The dipole moment μ_z of pteridine from energy bounds alone

Pteridine, C₆H₄N₄, has the SMILES c1cnc2ncncc2n1, whose order numbers its heavy atoms. It is held planar, with these (y, z) in Å: C1 (0.58, −2.16), C2 (−0.84, −2.12), N3 (−1.53, −1.00), C4 (−0.80, 0.14), N5 (−1.46, 1.33), C6 (−0.71, 2.41), N7 (0.65, 2.49), C8 (1.30, 1.34), C9 (0.63, 0.10), N10 (1.32, −1.07). Hydrogens lie on the outer bisectors, with C–H = 1.09 Å. Ĥ is the Coulomb Hamiltonian of 6 of its 10 valence π electrons (62 electrons in all are frozen) in 8 orbitals: π₃² π₄² π₅² of Hartree–Fock (RHF) in 6-31G, and the 5 virtual π combinations closest to the STO-3G space. Its rounded integrals define a finite-basis problem, not the continuum one. Energies are in mEh, with totals counted from E(RHF) = −447.092 Eh. The Fock levels are π₃ −499, π₄ −405 (24% on N7), π₅ −378 (22% on C1), π₆ 83, π₇ 141 (25% on C4), π₈ 208 (21% on C8), π₉ 300 (20% on C2) and π₁₀ 429. Percentages are uncertified weights of orbitals on atoms and, below, of vectors in excitations i → a of the RHF determinant (only the largest are listed).

ψ is the lowest of 1176 ¹A′ states (in Cs), and A is the dipole moment μ_z, Σqz over all charges q, about the centre of nuclear charge (in D). Operators are projected on these states. Enclose ⟨A⟩ in ψ from the concavity of the lowest energy of Ĥ + λA, using a sharp floor under the second level and these trial states, found anew at each λ in fixed orbitals: configuration interaction truncated by excitation rank. Bounds are rounded outwards. Widths are taken from the printed bounds; other table entries, intermediate steps and diagnostics use unrounded values.

As exceptions, the worked example's bounds on ⟨A⟩, its δ, each λ* and ratios quoted in the text come from the printed numbers. The Ritz bound U is rounded up, and Temple's L down.

Shell by shell, RHF gives −3.903 (frozen electrons) + 2×1.324 (π₃) − 2×1.101 (π₄) + 2×0.305 (π₅) ≈ −2.85. A's spectrum lies between A₋ = −53.3 and A₊ = 45.8. With ψ as a trial state, the lowest ¹A′ level of Ĥ + λ(A + 2.8) obeys E₀(λ) ≤ E₀(0) + λ(⟨A⟩ + 2.8). So ⟨A⟩ is enclosed by a Ritz bound U ≥ E₀(0) and Temple's L = E − σ²/(β − E) ≤ E₀(±λ), where E and σ are a trial state's mean energy and spread. β is the second level (at λ = 0, 51% π₅ → π₆) rounded down, and is proved by an untimed Cholesky factorization after lifting the lowest state. λ is in mEh per D.

CISDT (466 functions) has U = −61.2. At λ = 10, L = −78.67 − 57.967²/(167 + 78.67) ≈ −92.4, so ⟨A⟩ ≥ −2.8 + (−92.4 + 61.2)/10 ≈ −6.0. At λ = −10, L = −78.82 − 59.292²/(161 + 78.82) ≈ −93.5, so ⟨A⟩ ≤ −2.8 + (−61.2 + 93.5)/10 ≈ 0.5.
λ | E | σ | β | L | ⟨A⟩
−50 | −545.8 | 75.4 | −463 | −614.6 | ≤ 8.3
−20 | −132.3 | 50.5 | 66 | −145.2 | ≤ 1.4
−10 | −78.8 | 59.3 | 161 | −93.5 | ≤ 0.5
−5 | −65.7 | 62.0 | 178 | −81.5 | ≤ 1.3
−2 | −62.0 | 62.7 | 184 | −78.0 | ≤ 5.6
0 | −61.2 | 62.7 | 185 | −77.3 | –
2 | −61.9 | 62.4 | 185 | −77.7 | ≥ −11.1
5 | −65.5 | 61.3 | 181 | −80.8 | ≥ −6.8
10 | −78.7 | 58.0 | 167 | −92.4 | ≥ −6.0
20 | −132.8 | 48.7 | 107 | −142.8 | ≥ −6.9
50 | −547.8 | 76.8 | −412 | −591.2 | ≥ −13.4

Summed over excited states, the uncertified curvature −E₀″(0) is χ = 2×1.61²/249 (51% π₅ → π₆) + 2×2.01²/331 (31% π₅ → π₈) + 2×5.56²/376 (28% π₅ → π₇) + 2×4.33²/384 (50% π₄ → π₇) + … ≈ 0.341. If the uncertainty δ = U − L(0) = 16.1 and χ stayed constant, ±λ would give a width of 2δ/λ + χλ, which is least, 6.6, at λ* = √(32.2/0.341) ≈ 9.7. Of the actual 6.5, rounding aside, about 54% comes from curvature, 38% from the errors of L and the rest from the error of U.

For each trial space, trying round λ in a range set by λ*, the excitation gap and A's spread, and with the width in units of 0.0697, the distance from RHF's −2.8471 to the uncertified true −2.7774:
trial | dimension | ms each | δ | λ* | best λ tried | lower | upper | width
RHF | 1 | <0.1 | 300 | 42 | ±10 | −41 | 37 | 1100
CISD | 136 | 0.9 | 24 | 12 | ±10 | −7.5 | 2.0 | 140
CISDT | 466 | 11 | 16 | 9.7 | ±10 | −6.0 | 0.5 | 93
CISDTQ | 901 | 70 | 0.59 | 1.9 | ±2 | −3.5 | −2.1 | 20
CISDTQ5 | 1126 | 140 | 0.21 | 1.1 | ±1 | −3.16 | −2.39 | 11

From CISDT to CISDTQ5, δ shrinks 76-fold and the width 8.4-fold. Every interval contains the RHF value, −2.847, so the direction of the correlation shift is not decided. ⟨A⟩ is negative, as CISDTQ is the first to prove. Of the uncertified shift, 0.0697, changes of occupation (chiefly π₃ −0.044, π₄ −0.061, π₅ −0.058, π₆ +0.066 and π₇ +0.044) supply 0.0241. The other 0.0456 is off-diagonal, A_pq times the density matrix, with its largest terms from π₄–π₆ (2×3.36×0.0213 ≈ 0.14), π₅–π₇ (2×3.15×(−0.0132) ≈ −0.083) and π₅–π₆ (2×3.53×(−0.00910) ≈ −0.064).